Sharing out the kinetic energy in H₄³⁺ as a rectangle

Nuclei 1,2 (charge 1) are at height z = 1.6, 1 from the z axis, at azimuths 0° and 180°; nuclei 3,4 (charge 1) are at height z = −1.6, 1 from the z axis, at azimuths 0° and 180°. They are held fixed. An electron in ℝ³, at distances r₁, …, r₄ from them, has H = −½Δ − 1/r₁ − 1/r₂ − 1/r₃ − 1/r₄ in atomic units. How well do fragments of fewer than 4 nuclei bound its ground energy E from below?

Bounds are rounded outwards (lower ones down, upper ones up). Gaps, and the percentages of them closed, come from the printed bounds.

The point group D₂h makes all 4 sites equivalent. The distances are
site | to 1 | to 2 | to 3 | to 4
1 | 0 | 2 | 3.2 | 3.77

If H is an average of Hamiltonians with charges on fewer sites, E is at least the average of their ground energies, since H's ground state is a trial state for each of these fragments. If each fragment's weight is shared among its images under D₂h, it's enough to match the total charge 4 on {1–4}. Single atoms do best with charge 4 each, which gives E ≥ −8. For more sites, a search with linear programs picks weights, and charges in steps of 0.25. Pairs are certified in spheroidal coordinates, larger fragments by Birman–Schwinger.

With nearest-neighbour pairs:
−½Δ − 2/r₁ − 2/r₂ (sites 2 apart) ≥ −3.185, weight 1
Its images average to H, so E ≥ −3.185.

With all pairs:
−½Δ − 2/r₁ − 2/r₄ (sites 3.77 apart) ≥ −2.545, weight 1
Its images average to H, so E ≥ −2.545.

With triples:
−½Δ − 1.25/r₁ − 1.25/r₂ − 1.5/r₃ (sites 2, 3.2, 3.77 apart) ≥ −2.025, weight 1
Its images average to H, so E ≥ −2.025.

All 4 nuclei together, with 18 Sturmian shells each, give −1.7856 ≤ E ≤ −1.7838 in 2.8 s. Gaps are measured from −1.7838.
fragments | site sets tried | lower | gap/(−E) | previous gap closed | added time
atoms | 1 | −8 | 348% | – | –
nearest-neighbour pairs | 1 | −3.185 | 79% | 77% | 90 ms
all pairs | 3 | −2.545 | 43% | 46% | 0.2 s
triples | 1 | −2.025 | 14% | 68% | 4.5 s

By weight, the chosen pairs are 3.77 apart, against 2.99 over all 6 pairs. Searching again without one pair and its equivalents takes −2.545 to −2.661 for {1,4}. The pair bound lets each fragment choose its own state, with these uncertified moments:
state | ⟨−½Δ⟩ | ⟨1/r⟩ at 1–4
{1,4}, charges 2, 2 | 1.93 | 1.12
all 4 | 0.51 | 0.573
On average they pay 1.93 of kinetic energy for 4.48 of attraction, where the real state pays 0.51 for 2.3.

The nuclei repel by at least 2.154, so the −2.545 from all pairs, unlike the atoms' bound, puts this geometry above −0.5, the energy of hydrogen and 3 distant bare nuclei.